The vorticity at which a superconducting ring nucleates in a uniform field

The linearized Ginzburg–Landau operator H = (−i∇ − A)² acts on the continuum ring 2/3 < r < 1, with ψ = 0 at r = 2/3 and ∂ψ/∂r = 0 at r = 1. The field is B = 8, in the hole too, plus a line of 0.25 flux quanta at the centre, so A_φ = 0.25/r + 4r. Which angular factor e^(imφ) has the lowest level E, and what is E?

Bounds are rounded outwards (lower ones down, upper ones up). Gaps come from the printed numbers.

The enclosed flux is Φ = 0.25 + 4r² quanta, and sector m has the potential (m − Φ)²/r². Since 73/36 ≤ Φ ≤ 4.25, any m < 2 or m > 5 has a higher potential everywhere than the nearer of those two, and can't be lowest. Put r = 2/3 + (1/3)x and call the radial function f(x). For f > 0 obeying the boundary conditions, a sector's lowest level lies within the range of Hf/f (Barta). When its numerator and denominator are expanded in x^j(1 − x)^(n − j), with n the larger degree, Hf/f is a weighted mean of the ratios of their coefficients. Numerical solutions suggest separating the sectors at 19.43.

m = 3: Hf = [−(5184 + 5184x + 1296x²)f″ − (2592 + 1296x)f′ + (1225 − 4480x + 2976x² + 2048x³ + 256x⁴)f]/(576 + 576x + 144x²), with f′(1) = 0.
  f = x(224 − 56x − 53x² − 8x³ + 23x⁴ − 6x⁵), f′ = 224 − 112x − 159x² − 32x³ + 115x⁴ − 36x⁵,
  Hf/f = (2503520 + 1776488x − 333261x² − 1063976x³ + 130175x⁴ + 22858x⁵ + 65376x⁶ + 27200x⁷ − 6400x⁸ − 1536x⁹)/(129024 + 96768x − 30528x² − 43200x³ + 1008x⁴ + 8640x⁵ − 144x⁶ − 864x⁷).
The ratios are 2503520/129024 ≈ 19.40, 24308168/1257984 ≈ 19.32, 104005363/5388480 ≈ 19.30, 256640541/13290624 ≈ 19.31, 401674686/20776752 ≈ 19.33, 412847638/21327984 ≈ 19.36, 278293911/14369040 ≈ 19.37, 118572489/6125904 ≈ 19.36, 29013336/1499904 ≈ 19.34, 3120444/160704 ≈ 19.42, all below 19.43.

m = 2: Hf = [−(5184 + 5184x + 1296x²)f″ − (2592 + 1296x)f′ + (1 + 128x + 4128x² + 2048x³ + 256x⁴)f]/(576 + 576x + 144x²).
  f = x(20 − 5x − 6x² + 2x³), f′ = 20 − 10x − 18x² + 8x³,
  Hf/f = (238484 + 137339x + 6746x² − 21918x³ − 29632x⁴ − 5312x⁵ + 2560x⁶ + 512x⁷)/(11520 + 8640x − 3456x² − 3024x³ + 288x⁴ + 288x⁵).
The ratios are 238484/11520 ≈ 20.70, 1806727/89280 ≈ 20.24, 5838944/290304 ≈ 20.11, 10418837/512496 ≈ 20.33, 11043876/529632 ≈ 20.85, 6909993/319968 ≈ 21.60, 2342520/104544 ≈ 22.41, 328779/14256 ≈ 23.06, all above 19.43.

m = 4: Hf = [−(5184 + 5184x + 1296x²)f″ − (2592 + 1296x)f′ + (5041 − 9088x + 1824x² + 2048x³ + 256x⁴)f]/(576 + 576x + 144x²).
  f = x(84 − 21x − 10x² − 16x³ + 14x⁴ − 3x⁵), f′ = 84 − 42x − 30x² − 64x³ + 70x⁴ − 18x⁵,
  Hf/f = (952212 + 623739x + 119990x² − 690672x³ + 235854x⁴ − 57427x⁵ + 17472x⁶ + 19104x⁷ − 2560x⁸ − 768x⁹)/(48384 + 36288x − 5760x² − 18000x³ − 2592x⁴ + 4032x⁵ + 288x⁶ − 432x⁷).
The ratios are 952212/48384 ≈ 19.680, 9193647/471744 ≈ 19.489, 39389534/2026368 ≈ 19.438, 97599758/5022000 ≈ 19.434, 153519708/7896960 ≈ 19.440, 158601855/8156016 ≈ 19.446, 107447706/5525280 ≈ 19.447, 45989532/2365632 ≈ 19.441, 11293344/580608 ≈ 19.451, 1216944/62208 ≈ 19.563, all above 19.43.

m = 5: Hf = [−(5184 + 5184x + 1296x²)f″ − (2592 + 1296x)f′ + (11449 − 13696x + 672x² + 2048x³ + 256x⁴)f]/(576 + 576x + 144x²).
  f = x(12 − 3x − 2x²), f′ = 12 − 6x − 6x²,
  Hf/f = (230700 − 105387x + 49582x² + 49952x³ − 4416x⁴ − 4864x⁵ − 512x⁶)/(6912 + 5184x − 1152x² − 1584x³ − 288x⁴).
The ratios are 230700/6912 ≈ 33.38, 1278813/46656 ≈ 27.41, 2983147/128448 ≈ 23.22, 3808410/183888 ≈ 20.71, 2849562/143568 ≈ 19.85, 1191753/57456 ≈ 20.74, 215055/9072 ≈ 23.71, all above 19.43.

So the ground state has m = 3. Polynomials fitted to flatten Hf/f about the numerical energies, checked exactly, for it and for m = 4, which lies about 0.109 higher:
degree | E ≥ | E ≤ | m = 4 level ≥ | ≤ | E's gap/splitting | seconds
3 | 14.9 | 24.8 | 17.5 | 23.3 | 91 | 0.009
4 | 18.4 | 21.1 | 17.7 | 23.0 | 25 | 0.01
6 | 19.346 | 19.376 | 19.446 | 19.497 | 0.28 | 0.02
8 | 19.36024 | 19.36090 | 19.4686 | 19.4714 | 0.0061 | 0.03
11 | 19.3605625 | 19.3605648 | 19.4699607 | 19.4699690 | 2.1e-5 | 0.04
15 | 19.36056364249 | 19.36056364313 | 19.4699648045 | 19.4699648076 | 5.9e-9 | 0.07

The candidate sectors' lowest levels are about 21.735 (m = 2), 19.361 (m = 3), 19.470 (m = 4) and 22.045 (m = 5).

The lowest sector as B is scaled, with the flux line fixed:
factor | m | lower | upper
0.3 | 1 | 18.8746 | 18.8747
0.55 | 2 | 18.8856 | 18.8857
0.85 | 3 | 19.0175 | 19.0176
1 | 3 | 19.3605 | 19.3606
1.1 | 4 | 19.2306 | 19.2307
So E is lower at factor 1.1 than at 1, although the field is stronger.